The N1–C2 π bond order in 2-aminopyrimidine from density matrices under an energy cap

2-Aminopyrimidine, C₄H₅N₃, is the planar ring N–C(NH₂)–N–CH–CH–CH, numbered 1 to 6 in that order, with N7 on C2. The ring atoms lie on a circle in the yz plane, with z pointing from its centre to C2 and numbers increasing from +z towards +y, and outside bonds are radial (120° angles within substituents). Its bonds, and their symmetric copies, are N1–C2 = 1.34, N3–C4 = 1.33, C4–C5 = 1.40, C2–N7 = 1.35, N–H = 1.01 and C–H = 1.09 Å. Ĥ is the Coulomb Hamiltonian of 8 π electrons (42 more are frozen) in 7 orbitals: π₁² π₂² π₃² π₄² of Hartree–Fock (RHF) in cc-pVDZ, and the 3 virtual π combinations closest to the STO-3G space. Its rounded integrals define a finite-basis problem, not the continuum one. Energies are in mEh, with totals counted from E(RHF) = −317.762 Eh. The Fock levels are π₁ −587 (29% on C2), π₂ −462 (51% on N7), π₃ −410 (32% each on N1 and N3), π₄ −316 (36% on C5), π₅ 207 (32% each on C4 and C6), π₆ 244 (39% on C2) and π₇ 449 (19% on C2). Percentages are uncertified weights of orbitals on atoms and, below, of vectors in excitations i → a of the RHF determinant (only the largest are listed).

ψ is the lowest of 260 ¹A₁ states (in C₂v), and A is the N1–C2 π bond order, ½(u†v + v†u) summed over spin, for their atomic p_x orbitals u and v, averaged over its C₂v images. Operators are projected on these states. Atomic orbitals are the valence STO-3G functions, projected on the active orbitals and Löwdin-orthogonalized. Enclose ⟨A⟩ in ψ by semidefinite programs over the 365 elements of the one- and two-electron density matrices, given the electron number N, the spin S and an upper bound U on the energy. Bounds are rounded outwards. Widths are taken from the printed bounds; other table entries, intermediate steps and diagnostics use unrounded values.

The one-electron matrix of A has the rounded eigenvalues −0.354, 0 (×5), 0.354. Filling the unrounded ones from either end with 4 pairs gives A₋ = −0.71 ≤ A ≤ A₊ = 0.71. Shell by shell, RHF gives 2×0.2237 (π₁) − 2×0.0326 (π₂) + 2×0.0989 (π₄) ≈ 0.580. Every state has ⟨O†O⟩ ≥ 0 for O ~ aa (D), a†a† (Q) and a†a (G), and ⟨O†O + OO†⟩ ≥ 0 for aaa (T1) and a†aa (T2). For O ~ a†a that keep its spin and spatial symmetry, the eigenstate ψ also obeys 11 Brillouin equations ⟨[Ĥ, O]⟩ = 0 (B) and, being the lowest, stability, ⟨[O†, [Ĥ, O]]⟩ ≥ 0 (St). So ⟨A⟩ lies between the extremes of A over all density matrices that pass these tests and have ⟨Ĥ⟩ ≤ U; no gap is needed. With U = −66.03, from full CI, verified dual solutions give these intervals, whose widths are in units of 0.0200, the distance from RHF's 0.5800 to the uncertified true 0.5600:
conditions | largest block | seconds | energy ≥ | ⟨A⟩ | width
D and occupations ≤ 2 | 18 | 0.11 | −2183 | [−0.71, 0.71] | 71
DQ | 18 | 0.17 | −310 | [−0.19, 0.69] | 44
DQG | 29 | 0.28 | −79 | [0.47, 0.62] | 7.5
DQG + B | 29 | 0.29 | −79 | [0.505, 0.586] | 4.0
DQG + T1 + T2 | 185 | 5.9 | −66.44 | [0.546, 0.572] | 1.3
DQG + T1 + T2 + B | 185 | 6.4 | −66.44 | [0.552, 0.566] | 0.70

B removes 46% of the DQG width. It cannot raise the energy bound, since the relaxed set is closed under orbital rotations. T1 and T2 take the distance from that bound to U from 12.97 to 0.41, for which a square-root law predicts a width of 0.15×√(0.41/12.97) ≈ 0.027; it is 0.026. Keeping occupations between 0 and 2, DQG + B gives [0.489, 0.589] without D, [0.46, 0.60] without Q and [−0.15, 0.64] without G.

On states of this N and S, with the squares O†O sorted by O's spin, the DQG certificates read, with rounded multipliers, A − 0.47 ⪰ 0.00336(U − Ĥ) + squares, whose mean in ψ includes 36% from singlet G, 21% from triplet G and 19% from singlet D; and 0.62 − A ⪰ 0.00221(U − Ĥ) + squares, whose mean in ψ includes 31% from singlet G, 30% from triplet G and 15% from singlet Q. DQG's extreme one-electron density matrices (uncertified) differ most in:
element | of A | at the minimum | in ψ | at the maximum
π₄–π₆ | 0.08 | −0.064 | 0.046 | 0.147
π₂–π₆ | 0.069 | −0.114 | −0.020 | 0.091
π₂–π₇ | 0.074 | −0.068 | 0.003 | 0.098
π₁–π₆ | 0.077 | −0.052 | 0.018 | 0.085
The minimum has |⟨[Ĥ, O]⟩| = 100 for the rotation of π₂ into π₇, and a violated doublet T2 condition, led by a†(π₃) a(π₁) a(π₅). The maximum has |⟨[Ĥ, O]⟩| = 110 for the rotation of π₂ into π₇, and a violated doublet T2 condition, led by a†(π₆) a(π₇) a(π₃).

Looser caps give these intervals, beside the extremes over genuine states under the same cap:
cap U | all ¹A₁ states (uncertified) | DQG | DQG + B | DQG + B + St
none | – | [−0.71, 0.71] | [−0.71, 0.70] | [−0.07, 0.68]
0 (RHF) | [0.36, 0.68] | [0.33, 0.69] | [0.38, 0.62] | [0.38, 0.62]
−61.6 (CISD) | [0.515, 0.599] | [0.46, 0.63] | [0.495, 0.589] | [0.495, 0.589]
−66.03 (full CI) | [0.5579, 0.5621] | [0.47, 0.62] | [0.505, 0.586] | [0.505, 0.586]

Under the RHF cap, DQG + B gives a narrower interval than perfect knowledge of which density matrices belong to states would. With no cap, B and St leave 53% of DQG's interval, and B alone 99%. The RHF value, 0.58002, is first excluded by DQG + T1 + T2, and DQG + T1 + T2 + B proves that correlation in this space lowers ⟨A⟩ by 0.014 to 0.029.